Casimir bounds for Fe₈Ni₃ as an 11-site fragment of the face-centred cubic lattice

Sites 1, 3, 4, 6, 7, 8, 10, 11 are Fe³⁺ (s = 5/2); sites 2, 5, 9 are Ni²⁺ (s = 1). H = Σ J Sᵢ·Sⱼ over 20 bonds (model values, cm⁻¹):
J = 40 on 1–7, 1–8, 3–8, 4–10, 6–10, 6–11, 7–8, 10–11
J = 30 on 1–2, 2–3, 2–7, 2–8, 3–9, 4–5, 4–9, 5–6, 5–10, 5–11, 8–9, 9–10
Bound E₀, the lowest of its 4.5×10⁷ energies, by splitting H into solvable pieces.

Bounds are rounded outwards (lower ones down, upper ones up). Gaps, the slack and its shares come from the printed numbers.

If H is a sum of pieces, E₀ is at least the sum of their lowest eigenvalues. S(A) sums the spins on the sites A, so S(A)² = Σ s(s+1) + 2Σ Sᵢ·Sⱼ. Two such spins of sizes a and b, coupled to c (written a ⊗ b → c), have S(A)·S(B) = [c(c+1) − a(a+1) − b(b+1)]/2. Images are under the 8 symmetries generated by (6 11) and (1 6)(2 5)(3 4)(7 11)(8 10).

Minimizing each bond, E₀ ≥ −12×30×1×(5/2 + 1) − 8×40×(5/2)×(5/2 + 1) = −4060. That would need S₈·S(1,2,3,7,9) = −3×8.75 − 2×3.5 = −33.25, below its minimum −26.25.

A star is a site with some of its neighbours. A linear program shares the couplings among stars:
  20 S₈·S(1,2,3,7,9) ≥ −20×(5/2)×(19/2 + 1) = −525; likewise S₁₀·S(4,5,6,9,11)
  10 S₂·S(1,3,7,8) ≥ −10×1×(10 + 1) = −110; likewise S₅·S(4,6,10,11)
  10 S₉·S(3,4,8,10) ≥ −10×1×(10 + 1) = −110
  20 S₁·S(2,7,8) ≥ −20×(5/2)×(6 + 1) = −350; likewise S₆·S(5,10,11), S₇·S(1,2,8) and S₁₁·S(5,6,10)
  20 S₃·S(2,8,9) ≥ −20×(5/2)×(9/2 + 1) = −275; likewise S₄·S(5,9,10)
Pairs in several pieces get their full J: 20 + 10 = 30 on 1–2, 2–3, 2–8, 3–9, 8–9; 2×20 = 40 on 1–7, 1–8, 3–8 (and pairs equivalent by symmetry). So E₀ ≥ −2×525 − 2×110 − 110 − 4×350 − 2×275 = −3330. No weights do better: ⟨Sᵢ·Sⱼ⟩ = −2.5 on 1–2, 2–7, 3–9, 4–9, 5–6, 5–11; −8.75 on 1–7, 6–11; −6.25 on 1–8, 6–10, 7–8, 10–11; −3.25 on 2–3, 4–5; −2.75 on 2–8, 5–10; −8 on 3–8, 4–10; −3 on 8–9, 9–10 obeys all such inequalities at this energy. But it makes S(1,2,7,8)² = 28.25 + 2×(−2×2.5 − 8.75 − 2×6.25 − 2.75) = −29.75, below its minimum 0.75.

Adding triangles and tetrahedra:
  15 S(1,2,7,8)² ≥ 15×(1/2)×(3/2) = 11.25; likewise S(5,6,10,11)²
  5 S(1,7,8)² ≥ 5×(1/2)×(3/2) = 3.75; likewise S(6,10,11)²
  10 S₃·S(2,8) ≥ −10×(5/2)×(7/2 + 1) = −112.5; likewise S₄·S(5,10)
  15 S(3,8,9)² ≥ 0; likewise S(4,9,10)²
  20 S₂·S₃ ≥ −20×1×(5/2 + 1) = −70; likewise S₄·S₅
Pairs in several pieces get their full J: 30 + 10 = 40 on 1–7, 1–8, 3–8; 20 + 10 = 30 on 2–3 (and pairs equivalent by symmetry). Subtract the squares' s(s+1) terms, 180×8.75 + 60×2 = 1695. So E₀ ≥ 2×11.25 + 2×3.75 − 2×112.5 − 2×70 − 1695 = −2030. Bicliques such as S(2,8)·S(1,3,7) gain nothing.

S(A)², S(B)² and S(A)·S(B) commute, so mixed pieces are solvable too, bonded or not:
  −1.2 S(1,7)·S(2,3,9) + 0.2 S(1,7)² + 1.1 S(2,3,9)² is least at 5 ⊗ 5/2 → 15/2: −1.2×12.5 + 0.2×30 + 1.1×8.75 = 0.625 [2 images]
  18 S₂·S(1,3,7,8) + 2.5 S(1,3,7,8)² is least at 1 ⊗ 3 → 2: 18×(−4) + 2.5×12 = −42 [2 images]
  −8.4 S(3,9)·S(1,2,7) + 3.5 S(3,9)² + 3.5 S(1,2,7)² is least at 7/2 ⊗ 4 → 15/2: −8.4×14 + 3.5×15.75 + 3.5×20 = 7.525 [2 images]
  23.8 S₈·S(1,3,7,9) + 4.8 S(1,3,7,9)² is least at 5/2 ⊗ 11/2 → 3: 23.8×(−16.25) + 4.8×35.75 = −215.15 [2 images]
  −5 S(1,7)·S(2,3) + 1.3 S(1,7)² + 3.5 S(2,3)² is least at 2 ⊗ 3/2 → 7/2: −5×3 + 1.3×6 + 3.5×3.75 = 5.925 [2 images]
  11.2 S(1,7)·S(2,8) + 7.7 S(1,7)² + 2.9 S(2,8)² is least at 3 ⊗ 7/2 → 1/2: 11.2×(−13.5) + 7.7×12 + 2.9×15.75 = −13.125 [2 images]
  11.2 S₃·S(2,8,9) + 3.1 S(2,8,9)² is least at 5/2 ⊗ 9/2 → 2: 11.2×(−13.75) + 3.1×24.75 = −77.275 [2 images]
Pairs in several pieces get their full J: 18 + 11.2 + 7 − 1.2 − 5 = 30 on 1–2; 9.6 + 5 − 1.2 − 5 − 8.4 = 0 on 1–3; 15.4 + 9.6 + 7 + 5 + 2.6 + 0.4 = 40 on 1–7; 23.8 + 11.2 + 5 = 40 on 1–8, 3–8; 9.6 − 1.2 − 8.4 = 0 on 1–9; 18 + 11.2 + 7 + 2.2 − 8.4 = 30 on 2–3; 18 + 6.2 + 5.8 = 30 on 2–8; 6.2 + 2.2 − 8.4 = 0 on 2–9; 11.2 + 9.6 + 7 + 2.2 = 30 on 3–9; 23.8 + 6.2 = 30 on 8–9 (and pairs equivalent by symmetry). Subtract the squares' s(s+1) terms, 127.8×8.75 + 53.2×2 = 1224.65. So E₀ ≥ 2×0.625 − 2×42 + 2×7.525 − 2×215.15 + 2×5.925 − 2×13.125 − 2×77.275 − 1224.65 = −1891.6.

Any state's mean energy bounds E₀ from above. A collinear state with 2, 5, 8, 10 down frustrates 1–7, 2–8, 3–9, 4–9, 5–10, 6–11 and gives −6×250 − 8×75 + 4×75 + 2×250 = −1300. In a coupled state Sᵢ acts as gᵢS(A) (projection theorem), with g = 1 at first. Joining A to B adds the energy K times the product S(A)·S(B), where K = Σ J gᵢgⱼ over the bonds between them:
  Align S(2,8) to 7/2: g = 2/7 for s = 1 and 5/7 for s = 5/2, inner bonds 30×2.5 = 75.
  Align S(5,10) to 7/2: g = 2/7 for s = 1 and 5/7 for s = 5/2, inner bonds 30×2.5 = 75.
  S₆ with S₁₁, 5/2 ⊗ 5/2 → 3: product (12 − 8.75 − 8.75)/2 = −2.75, K = 40, energy −110; g scales by 1/2 and 1/2.
  S₄ with S(6,11), 5/2 ⊗ 3 → 11/2: product (35.75 − 8.75 − 12)/2 = 7.5, K = 0, energy 0; g scales by (8.75 + 7.5)/35.75 = 5/11 and 6/11.
  S₁ with S₇, 5/2 ⊗ 5/2 → 3: product (12 − 8.75 − 8.75)/2 = −2.75, K = 40, energy −110; g scales by 1/2 and 1/2.
  S(1,7) with S₃, 3 ⊗ 5/2 → 11/2: product (35.75 − 12 − 8.75)/2 = 7.5, K = 0, energy 0; g scales by (12 + 7.5)/35.75 = 6/11 and 5/11.
  S(4,6,11) with S(5,10), 11/2 ⊗ 7/2 → 2: product (6 − 35.75 − 15.75)/2 = −22.75, K = 30×(2/7)×(5/11) + 40×(5/11)×(5/7) + 2×30×(3/11)×(2/7) + 2×40×(3/11)×(5/7) = 260/7, energy −845; g scales by (35.75 − 22.75)/6 = 13/6 and −7/6.
  S(1,3,7) with S(2,8), 11/2 ⊗ 7/2 → 2: product (6 − 35.75 − 15.75)/2 = −22.75, K = 2×30×(3/11)×(2/7) + 2×40×(3/11)×(5/7) + 30×(2/7)×(5/11) + 40×(5/11)×(5/7) = 260/7, energy −845; g scales by (35.75 − 22.75)/6 = 13/6 and −7/6.
  S(1,2,3,7,8) with S(4,5,6,10,11), 2 ⊗ 2 → 4: product (20 − 6 − 6)/2 = 4, K = 0, energy 0; g scales by 1/2 and 1/2.
  S(1…8,10,11) with S₉, 4 ⊗ 1 → 3: product (12 − 20 − 2)/2 = −5, K = 2×30×(65/132) + 2×30×(−5/12) = 50/11, energy −250/11.
So E₀ ≤ 2×75 − 2×110 − 2×845 − 250/11 = −19610/11, with S = 3.

method | certified E₀ | relative gap to −1803.7
20 bonds | ≥ −4060.0 | 125%
+ 109 stars | ≥ −3330.0 | 85%
+ 14 triangles and tetrahedra | ≥ −2030.0 | 13%
+ 14 bicliques | ≥ −2030.0 | 13%
14 pieces as above | ≥ −1891.6 | 4.9%
best mixed pieces found on pairs, ≤ 6 connected sites, stars or bicliques (0.2 s) | ≥ −1878.7 | 4.2%
SDP, ⟨O†O⟩ ≥ 0 for O linear in the spins (21 moments, <0.1 s) | ≥ −2091.0 | 16%
SDP, O quadratic (442 moments, 0.4 s) | ≥ −1817.6 | 0.77%
collinear | ≤ −1300.0 | 28%
coupled | ≤ −1782.7 | 1.2%
matrix-product state (80 multiplets kept, S = 3, 5 s) | ≤ −1803.7 | 0

Uncertified ⟨Sᵢ·Sⱼ⟩, averaged over images, in the matrix-product state (coupled state in brackets): −1.77 (−1.77) on 1–2, −2.75 (−2.75) on 1–7, −4.52 (−4.43) on 1–8, −2.89 (−2.95) on 2–3, 2.46 (2.50) on 2–8, −6.95 (−7.39) on 3–8, −2.59 (−2.46) on 3–9, 1.47 (2.08) on 8–9. The last split's slack, −1803.7 + 1891.6 = 87.9, divides among its pieces by how far their means in that state (from unrounded correlations) exceed their minima:
piece | mean | minimum | share with images
11.2 S(1,7)·S(2,8) + 7.7 S(1,7)² + 2.9 S(2,8)² | −3 | −13.125 | 23%
−8.4 S(3,9)·S(1,2,7) + 3.5 S(3,9)² + 3.5 S(1,2,7)² | 17.3 | 7.525 | 22%
−5 S(1,7)·S(2,3) + 1.3 S(1,7)² + 3.5 S(2,3)² | 14.8 | 5.925 | 20%
11.2 S₃·S(2,8,9) + 3.1 S(2,8,9)² | −70.7 | −77.275 | 15%
23.8 S₈·S(1,3,7,9) + 4.8 S(1,3,7,9)² | −210.1 | −215.15 | 11%
−1.2 S(1,7)·S(2,3,9) + 0.2 S(1,7)² + 1.1 S(2,3,9)² | 3.8 | 0.625 | 7%
18 S₂·S(1,3,7,8) + 2.5 S(1,3,7,8)² | −41.64 | −42 | 1%
Rounding makes the shares total 99%.